Lower bounds from smaller clusters, for charges (−1, +2, +2, −3) of masses (5, 3, 3, 1)

Four point charges move in continuous three-dimensional space, with H = Σ pᵢ²/2mᵢ + Σᵢ<ⱼ qᵢqⱼ/rᵢⱼ and ħ = 1. Particles 1 to 4 have charges −1, +2, +2, −3 and masses 5, 3, 3, 1. E is the bottom of the spectrum, at zero total momentum, with identical particles symmetric in space. Labels such as 12 name groups of particles. Bound E by splitting H.

Bounds are rounded outwards (lower ones down, upper ones up). Gaps, and percentages of them, come from the printed numbers.

If H is split into pieces, E is at least the sum of their ground energies. An attraction −g/r with kinetic energy νk²/2, where the momentum k is conjugate to the separation, has the ground energy −g²/(2ν). An isolated pair has ν = 1/mᵢ + 1/mⱼ:
attracting pairs | g | ν | energy alone
12, 13 | 2 | 8/15 | −3.75
24, 34 | 6 | 4/3 | −13.5

Drop the repulsions (14, 23) and divide each particle's kinetic energy equally among its attractions. Rounded down, the pairs get ν₁₂ = ν₁₃ = 4/15; ν₂₄ = ν₃₄ = 2/3, so E ≥ −½[2 × 4/(4/15) + 2 × 36/(2/3)] = −69.000. Better, particle 1 gives 0.5 to 12 and 0.5 to 13; 2 gives 0.4 to 12 and 0.6 to 24; 3 gives 0.4 to 13 and 0.6 to 34; 4 gives 0.5 to 24 and 0.5 to 34. Then ν₁₂ = ν₁₃ = 7/30; ν₂₄ = ν₃₄ = 0.7, and E ≥ −½[2 × 4/(7/30) + 2 × 36/0.7] ≥ −68.572.

At zero total momentum p₁ can be eliminated, and any combination Σcₙpₙ with cⱼ − cᵢ = 1 (and c₁ = 0) is conjugate to the separation of i and j. A semidefinite program picks
k₁₂ = p₂ + 0.472p₃ + 0.648p₄, ν₁₂ = 0.325
k₁₃ = 0.472p₂ + p₃ + 0.648p₄, ν₁₃ = 0.325
k₂₄ = −0.325p₂ + 0.163p₃ + 0.675p₄, ν₂₄ = 1.016
k₃₄ = 0.163p₂ − 0.325p₃ + 0.675p₄, ν₃₄ = 1.016
To three decimals, Σνk² is 0.532p₂² + 0.532p₃² + 1.199p₄² + 0.398p₂·p₃ + 0.398p₂·p₄ + 0.398p₃·p₄, and twice the kinetic energy is 0.533p₂² + 0.533p₃² + 1.2p₄² + 0.4p₂·p₃ + 0.4p₂·p₄ + 0.4p₃·p₄. Unrounded, the latter minus the former is positive semidefinite. So E ≥ −½[2 × 4/0.325 + 2 × 36/1.016] ≥ −47.741.

A triple can also keep part of a repulsion. Each takes a positive part of the kinetic form, which fixes its three ν (rounded here, with their shares of the isolated values; the rest of each is spent in triples that lack that pair). Its energy is at least inf (hφ)/φ for its Hamiltonian h and any φ > 0 (Barta). Here log φ is a polynomial of 255 terms in compactified distances, and Bernstein expansions verify the infimum. With optimized shares:
123: potential −0.18/r₁₂ − 0.18/r₁₃ + 0.12/r₂₃, with ν₁₂ = 0.05009 (9.4%), ν₁₃ = 0.05009 (9.4%), ν₂₃ = 0.00444 (0.67%). Its pair 12 alone would have −0.3234, and the triple is above −0.4786.
124 (and likewise 134): potential −1.82/r₁₂ − 1.44/r₂₄ + 1.5/r₁₄, with ν₁₂ = 0.4154 (78%), ν₂₄ = 0.3019 (23%), ν₁₄ = 0.0786 (6.6%). Its pair 12 alone would have −3.987, and the triple is above −4.3290.
234: potential −4.56/r₂₄ − 4.56/r₃₄ + 3.88/r₂₃, with ν₂₄ = 1.017 (76%), ν₃₄ = 1.017 (76%), ν₂₃ = 0.130 (20%). Its pair 24 alone would have −10.22, and the triple is above −12.8126.
So E ≥ −0.4786 − 2 × 4.3290 − 12.8126 ≥ −21.950.

From above, 200 correlated Gaussians give E ≤ −20.343, in ball arithmetic. Relative to that energy:
pieces | E ≥ | gap | seconds
pairs, equal shares | −69.000 | 239% | –
pairs, tuned shares | −68.572 | 237% | –
pairs, mixed momenta | −47.741 | 135% | 0.02
triples | −21.950 | 7.9% | 62
Thus −21.950 ≤ E ≤ −20.343, from the row for triples. Triples close 94% of the gap that pairs leave.

The rest is uncertified. The triples' own trial energies add up to −21.889, so up to about 3.8% of their gap comes from bounding them, and the rest from the splitting. With the repulsions dropped, the best triples would give about −46.2. In the Gaussian state the repulsion is 6.42 (14) and 9.60 (23), or 58% of the pairs' gap of 27.398. Each triple's mean in that state exceeds its bound. The last column is the loss, relative to |E|, of the best splitting without that triple and its copies.
triple | mean | excess, over all copies | loss without it
123 | −0.4109 | 0.0677 | under 0.5%
124 (×2) | −3.8269 | 1.0042 | 39%
234 | −12.2787 | 0.5339 | 57%

The relaxations' optimal ⟨1/r⟩, beside the Gaussian state's:
pairs | coupling | pairs' optimum | triples' optimum | Gaussians
12, 13 | −2 | 6.15 | 3.4 | 2.84
14 | +3 | dropped | 2.0 | 2.14
23 | +4 | dropped | 2.2 | 2.40
24, 34 | −6 | 5.91 | 3.8 | 3.78